The π population of C7 in [CH₂CHCHCHCHCHCH₂]⁺ from energy bounds alone

C₇H₉⁺ is the planar all-trans zigzag CH₂–CH–CH–CH–CH–CH–CH₂, numbered 1 to 7 in that order. Its chain bonds lie in the yz plane at ±30° to +y, with the even atoms towards +z, and all its angles are 120°. Its bonds, and their symmetric copies, are C1–C2 = 1.36, C2–C3 = 1.43, C3–C4 = 1.40 and C–H = 1.09 Å. Ĥ is the Coulomb Hamiltonian of 6 π electrons (44 more are frozen) in 7 orbitals: π₁² π₂² π₃² of Hartree–Fock (RHF) in cc-pVDZ, and the 4 virtual π combinations closest to the STO-3G space. Its rounded integrals define a finite-basis problem, not the continuum one. Energies are in mEh, with totals counted from E(RHF) = −270.042 Eh. The Fock levels are π₁ −650 (27% on C4), π₂ −584 (26% each on C2 and C6), π₃ −491 (28% on C4), π₄ −110 (32% each on C3 and C5), π₅ 50, π₆ 163 (24% each on C2 and C6) and π₇ 228 (22% on C4). Percentages are uncertified weights of orbitals on atoms and, below, of vectors in excitations i → a of the RHF determinant (only the largest are listed).

ψ is the lowest of 254 ¹A₁ states (in C₂v), and A is the π population of C7, the number of electrons in its atomic orbital, averaged over its C₂v images. Operators are projected on these states. Atomic orbitals are the valence STO-3G functions, projected on the active orbitals and Löwdin-orthogonalized. Enclose ⟨A⟩ in ψ from the concavity of the lowest energy of Ĥ + λA, using a sharp floor under the second level and these trial states, found anew at each λ in fixed orbitals: configuration interaction truncated by excitation rank. Bounds are rounded outwards. Widths are taken from the printed bounds; other table entries, intermediate steps and diagnostics use unrounded values.

As exceptions, the worked example's bounds on ⟨A⟩, its δ, each λ* and ratios quoted in the text come from the printed numbers. The Ritz bound U is rounded up, and Temple's L down.

Shell by shell, RHF gives 2×0.0422 (π₁) + 2×0.1495 (π₂) + 2×0.1752 (π₃) ≈ 0.734. A's spectrum lies between A₋ = 0 and A₊ = 2. With ψ as a trial state, the lowest ¹A₁ level of Ĥ + λ(A − 0.73) obeys E₀(λ) ≤ E₀(0) + λ(⟨A⟩ − 0.73). So ⟨A⟩ is enclosed by a Ritz bound U ≥ E₀(0) and Temple's L = E − σ²/(β − E) ≤ E₀(±λ), where E and σ are a trial state's mean energy and spread. β is the second level (at λ = 0, 43% π₂ → π₄) rounded down, and is proved by an untimed Cholesky factorization after lifting the lowest state. λ is in mEh.

CISDT (131 functions) has U = −64.6. At λ = 200, L = −70.53 − 57.235²/(183 + 70.53) ≈ −83.5, so ⟨A⟩ ≥ 0.73 + (−83.5 + 64.6)/200 ≈ 0.63. At λ = −200, L = −89.93 − 72.075²/(137 + 89.93) ≈ −112.9, so ⟨A⟩ ≤ 0.73 + (−64.6 + 112.9)/200 ≈ 0.98.
λ | E | σ | β | L | ⟨A⟩
−1000 | −471.7 | 75.1 | −174 | −490.7 | ≤ 1.16
−500 | −182.1 | 59.4 | 56 | −196.9 | ≤ 1.00
−200 | −89.9 | 72.1 | 137 | −112.9 | ≤ 0.98
−100 | −73.5 | 72.2 | 156 | −96.2 | ≤ 1.05
−50 | −68.1 | 71.1 | 164 | −89.9 | ≤ 1.24
0 | −64.6 | 69.3 | 171 | −85.1 | –
50 | −63.1 | 66.9 | 177 | −81.8 | ≥ 0.38
100 | −63.6 | 63.9 | 180 | −80.4 | ≥ 0.57
200 | −70.5 | 57.2 | 183 | −83.5 | ≥ 0.63
500 | −136.6 | 44.2 | 150 | −143.5 | ≥ 0.57
1000 | −362.9 | 68.9 | −49 | −378.1 | ≥ 0.41

Summed over excited states, the uncertified curvature −E₀″(0) is χ = 2×0.229²/305 (35% π₂ → π₄) + 2×0.209²/441 (22% π₁ → π₅) + 2×0.171²/472 (42% π₃ → π₅) + 2×0.0909²/619 (25% π₁ π₃ → π₄²) + … ≈ 0.000767. If the uncertainty δ = U − L(0) = 20.5 and χ stayed constant, ±λ would give a width of 2δ/λ + χλ, which is least, 0.35, at λ* = √(41.0/0.000767) ≈ 230. Of the actual 0.35, rounding aside, about 46% comes from curvature, 45% from the errors of L and the rest from the error of U.

For each trial space, trying round λ in a range set by λ*, the excitation gap and A's spread, and with the width in units of 0.0504, the distance from RHF's 0.7340 to the uncertified true 0.7844:
trial | dimension | ms each | δ | λ* | best λ tried | lower | upper | width
RHF | 1 | <0.1 | 310 | 900 | 500, −200 | A₋ | A₊ | 40
CISD | 49 | 0.4 | 23 | 240 | ±200 | 0.58 | 1.04 | 9.1
CISDT | 131 | 0.8 | 20 | 230 | ±200 | 0.63 | 0.98 | 6.9
CISDTQ | 218 | 2 | 0.55 | 38 | ±50 | 0.754 | 0.816 | 1.2
CISDTQ5 | 248 | 3 | 0.36 | 31 | ±20 | 0.759 | 0.811 | 1.0

From CISDT to CISDTQ5, δ shrinks 56-fold and the width 6.7-fold. The RHF value, 0.73404, is first excluded by CISDTQ, and CISDTQ5 proves that correlation in this space raises ⟨A⟩ by 0.024 to 0.077. Of the uncertified shift, 0.0504, changes of occupation (chiefly π₁ −0.043, π₂ −0.060, π₃ −0.080, π₄ +0.062 and π₅ +0.058) supply 0.0074. The other 0.0430 is off-diagonal, A_pq times the density matrix, with its largest terms from π₃–π₅ (2×0.199×0.0620 ≈ 0.025), π₂–π₆ (2×0.158×0.0275 ≈ 0.0087) and π₄–π₆ (2×0.175×0.0182 ≈ 0.0064).

Varying C2–C3, with new orbitals but λ kept near its best value above, CISDTQ5 gives:
C2–C3 | RHF value | β − U | δ | λ | lower | upper
1.30 Å | 0.686 | 227 | 0.30 | ±20 | 0.720 | 0.767
1.43 Å | 0.734 | 239 | 0.36 | ±20 | 0.759 | 0.811
1.60 Å | 0.789 | 245 | 0.45 | ±50 | 0.806 | 0.862
1.70 Å | 0.816 | 245 | 0.51 | ±50 | 0.829 | 0.886